10 bosons with Coulomb and harmonic forces in 3D

In the 3D continuum (ħ = 1), 10 bosons have H = Σ pᵢ²/2 + Σ (−1/rᵢⱼ + rᵢⱼ²/10), with 45 pairs. Bound the lowest energy E at zero total momentum.

Final and intermediate bounds are rounded outwards (lower ones down, upper ones up), with their coefficients rounded in the safe direction. Gaps come from the printed numbers.

1. Hall and Post's identity. At zero total momentum Σ pᵢ² = Σ (pᵢ − pⱼ)²/10, so H is 1/5 of a sum over pairs of h = −∇² − 5/r + r²/2.

2. A Coulomb envelope. Positive powers of r are convex in 1/r, so they lie above their tangents, and −∇² − g/r ≥ −g²/(2ℓ + 2)² at angular momentum ℓ.
Touching at r = 0.4, h ≥ −∇² + 0.24 − 5.064/r ≥ 0.24 − 5.064²/4 ≥ −6.172.
So E ≥ 9(−6.172) ≥ −55.55.

3. Local energies. If φu > 0 and Q = r(h − ε)(φu)/φ ≥ 0, then h ≥ ε at that angular momentum, by Barta's inequality. The polynomial u is the series solution of Q = 0, cut off and rounded down.
ε = −7.6, φ = exp(−2.6r − 0.17r²): Q = −ru″ − (2 − 5.2r − 0.68r²)u′ + (0.2 + 1.86r − 1.768r² + 0.3844r³)u.
Then u = 1 + 0.1r gives Q ≥ 2.4r − 1.52r² + 0.207r³ + 0.0384r⁴ ≥ r(r − 2.3)²(0.383 + 0.0384r), term by term.
ε = −6.18, φ = exp(−2.6r − 0.17r²): Q = −ru″ − (2 − 5.2r − 0.68r²)u′ + (0.2 + 0.44r − 1.768r² + 0.3844r³)u.
Then u = 1 + 0.1r + 0.16r² gives Q ≥ 0.02r + 0.04r² + 0.495r³ − 0.245r⁴ + 0.0615r⁵ ≥ 0, as 0.245² ≤ 4·0.495·0.0615.
ε = −6.051, φ = exp(−2.8r − 0.17r²): Q = −ru″ − (2 − 5.6r − 0.68r²)u′ + (0.6 − 0.769r − 1.904r² + 0.3844r³)u.
Then u = 1 + 0.3r + 0.181r² + 0.0170r³ gives Q ≥ 0.005r + 0.0011r² + 0.2159r³ − 0.2077r⁴ + 0.03720r⁵ + 0.006534r⁶ ≥ r³(r − 1.871)²(0.061650 + 0.006534r), term by term.
The first polynomial gives E ≥ 9(−7.6) = −68.4, and the last E ≥ 9(−6.051) ≥ −54.46.

4. A trial state. With all 10 in exp(−r²/2), the relative motion has the oscillator energy 27/2, half of it kinetic, and Σ⟨1/rᵢⱼ⟩ = 45·√(2/π) ≥ 35.904 and Σ⟨rᵢⱼ²⟩ = 45·3 = 135.

5. The upper bound. Stretching that state by t gives ⟨H⟩ ≤ 27/(4t²) − 35.904/t + 27t²/2. At t = 0.36, E ≤ −45.90.

Result: −54.46 ≤ E ≤ −45.90. Relative to the trial state's kinetic energy, (27/4)/0.36² ≈ 52.1, the gaps are 18.5% (Coulomb envelope), 43.2% (first polynomial) and 16.4% (last polynomial). The pair's numerical solution, which guided each ε, would give −54.21 (uncertified).

Second case. 10 bosons have H = Σ pᵢ²/2 + Σ (−1/rᵢⱼ + rᵢⱼ²/2), with 45 pairs.

1. Hall and Post's identity. At zero total momentum Σ pᵢ² = Σ (pᵢ − pⱼ)²/10, so H is 1/5 of a sum over pairs of h = −∇² − 5/r + 5r²/2.

2. A Coulomb envelope.
Touching at r = 0.4, h ≥ −∇² + 1.2 − 5.32/r ≥ 1.2 − 5.32²/4 ≥ −5.876.
So E ≥ 9(−5.876) ≥ −52.89.

3. Local energies.
ε = −6.0, φ = exp(−2.6r − 0.39r²): Q = −ru″ − (2 − 5.2r − 1.56r²)u′ + (0.2 + 1.58r − 4.056r² + 1.8916r³)u.
Then u = 1 + 0.1r gives Q ≥ 2.12r − 3.75r² + 1.48r³ + 0.189r⁴ ≥ r(r − 1.06)²(1.880 + 0.189r), term by term.
ε = −5.285, φ = exp(−3r − 0.39r²): Q = −ru″ − (2 − 6r − 1.56r²)u′ + (1 − 1.375r − 4.68r² + 1.8916r³)u.
Then u = 1 + 0.5r + 0.354r² gives Q ≥ 0.001r + 0.0145r² + 0.1693r³ − 0.7110r⁴ + 0.6696r⁵ ≥ r²(r − 0.56)²(0.0389 + 0.6696r), term by term.
The first polynomial gives E ≥ 9(−6.0) = −54, and the last E ≥ 9(−5.285) ≥ −47.57.

4. A trial state. As in the last case.

5. The upper bound. Stretching that state by t gives ⟨H⟩ ≤ 27/(4t²) − 35.904/t + 135t²/2. At t = 0.33, E ≤ −39.46.

Result: −47.57 ≤ E ≤ −39.46. Relative to the trial state's kinetic energy, (27/4)/0.33² ≈ 62.0, the gaps are 21.7% (Coulomb envelope), 23.5% (first polynomial) and 13.1% (last polynomial). The pair's numerical solution would give −47.37 (uncertified).